Rydberg blockade on a 14-site patch of the maple-leaf lattice, at detuning Δ = 1

14 atoms sit on a triangular grid of spacing 1 (dots are empty):
 1   2   3   .   .
   4   5   .   6
 .   7   8   9  10
  11  12  13  14
A radius of 1.9 blockades 41 pairs. No such pair may be doubly excited. In units of half the Rabi frequency, H = −Σ σˣᵢ − Δk on the allowed configurations, where k counts excited atoms and Δ = 1. Bound the lowest energy E₀.

Bounds, including those on Hψ/ψ, ⟨k⟩ and the cliques' levels, are rounded outwards (lower ones down, upper ones up). Widths come from the printed bounds.

Keeping the blockade only inside the cliques {1,2,4,5}, {3,6}, {7,8,11,12}, {9,10,13,14} enlarges the space, which can only lower the energy. Each clique is then a superatom whose drive grows as √size, with lowest level −(1 + √(1 + 4×4))/2 > −2.562 and −(1 + √(1 + 4×2))/2 = −2, so E₀ ≥ −3×2.562 − 2 = −9.686.

Off-diagonal elements are ≤ 0, so E₀ ≥ min Hψ/ψ for any ψ > 0 (Barta). The N(k) configurations with k excitations leave at most F(k) atoms free to be excited. Take ψ = 0.71ᵏ. Then Hψ/ψ (last column) is lowest for an excited set that leaves the most free:
k | N | such a set | its free atoms | F | −k/0.71 − k − 0.71F ≥
0 | 1 | {} | {1…14} | 14 | −9.94
1 | 14 | {1} | {3,6…14} | 10 | −9.51
2 | 50 | {1,3} | {7,9…14} | 7 | −9.79
3 | 50 | {1,3,11} | {9,10,13,14} | 4 | −10.07
4 | 12 | {1,3,7,9} | {} | 0 | −9.64
So this ψ gives E₀ ≥ −10.07. From above, ψ = 0.75ᵏ weights the rows by N×0.5625ᵏ ≈ 1, 7.88, 15.8, 8.90, 1.20. The unrounded weights give ⟨k⟩ ≥ 2.041, so E₀ ≤ −(1 + 2/0.75)⟨k⟩ ≤ −7.48.

Now let ψ be any function of k. Barta gives E₀ ≥ −9.84 if every ratio r(k) = ψ(k+1)/ψ(k) has F(k)r(k) ≤ 9.84 − k − k/r(k−1). Rounding each down:
  r(0) = 9.84/14 → 0.702
  r(1) = (9.84 − 1 − 1/0.702)/10 → 0.741
  r(2) = (9.84 − 2 − 2/0.741)/7 → 0.734
  r(3) = (9.84 − 3 − 3/0.734)/4 → 0.688
and finally 9.84 − 4 − 4/0.688 ≈ 0.026 ≥ 0. This is a tridiagonal eigenproblem with squared off-diagonals (k+1)F(k) = 14, 20, 21, 16. Rayleigh's upper bound replaces F(k) by its mean (k+1)N(k+1)/N(k), giving 14, 2²×50/14 ≈ 14.3, 3²×50/50 ≈ 9.00, 4²×12/50 ≈ 3.84.

Or each excited atom brings its own factor:
atoms | neighbours | factor | true occupation ≈
1 | 1: {2,4,5} | 0.92 | 0.60
10 | 10: {6,9,13,14} | 0.59 | 0.18
11 | 11: {4,7,8,12} | 0.81 | 0.37
2 | 2: {1,3,4,5,7} | 0.62 | 0.04
3 | 3: {2,4,5,6,8} | 0.92 | 0.51
6 | 6: {3,8,9,10,14} | 0.81 | 0.08
14 | 14: {6,8,9,10,13} | 0.59 | 0.17
12 | 12: {5,7,8,9,11,13} | 0.69 | 0.10
13 | 13: {7,8,9,10,12,14} | 0.81 | 0.13
4 | 4: {1,2,3,5,7,8,11} | 0.32 | 0.01
7 | 7: {2,4,5,8,11,12,13} | 0.69 | 0.14
9 | 9: {5,6,8,10,12,13,14} | 0.59 | 0.10
5 | 5: {1,2,3,4,7,8,9,12} | 0.62 | 0.02
8 | 8: {3…7,9,11,12,13,14} | 0.33 | 0.01
Of the 127 configurations, none is worse than the first of these three:
  {2,8,10} excited, none free: −3 − 1/0.62 − 1/0.33 − 1/0.59 ≥ −9.339
  {1,3,12,14} excited, none free: −4 − 2/0.92 − 1/0.69 − 1/0.59 ≥ −9.319
  {1,3,10,12} excited, none free: −4 − 2/0.92 − 1/0.59 − 1/0.69 ≥ −9.319
So E₀ ≥ −9.339, against −10.07 with one factor.

Barta's and Rayleigh's bounds, each optimized separately, with parameters counted after symmetry and widths relative to the 4.0605 that driving provably gains below −4:
  ψ(k), from the two tridiagonal eigenvalues (4 parameters): [−9.8333, −7.5815], 55%
  a factor per excited atom (14 parameters): [−9.3138, −8.0067], 32%
  × a function of k (17 parameters): [−8.7300, −8.0170], 18%
  × a factor per free atom (30 parameters): [−8.2360, −8.0544], 4.5%
  × pair factors at distance 2 in the blockade graph (66 parameters): [−8.1264, −8.0586], 1.7%
  eigenvector (all 127 configurations): [−8.0606, −8.0605]

Eigenvectors also give E₀ ≥ −7.4759 at Δ = 0.75 and −8.6998 at 1.25. By concavity in Δ, the ground state's ⟨k⟩ lies between 4(8.0605 − 7.4759) = 2.3384 and 4(8.6998 − 8.0605) = 2.5572.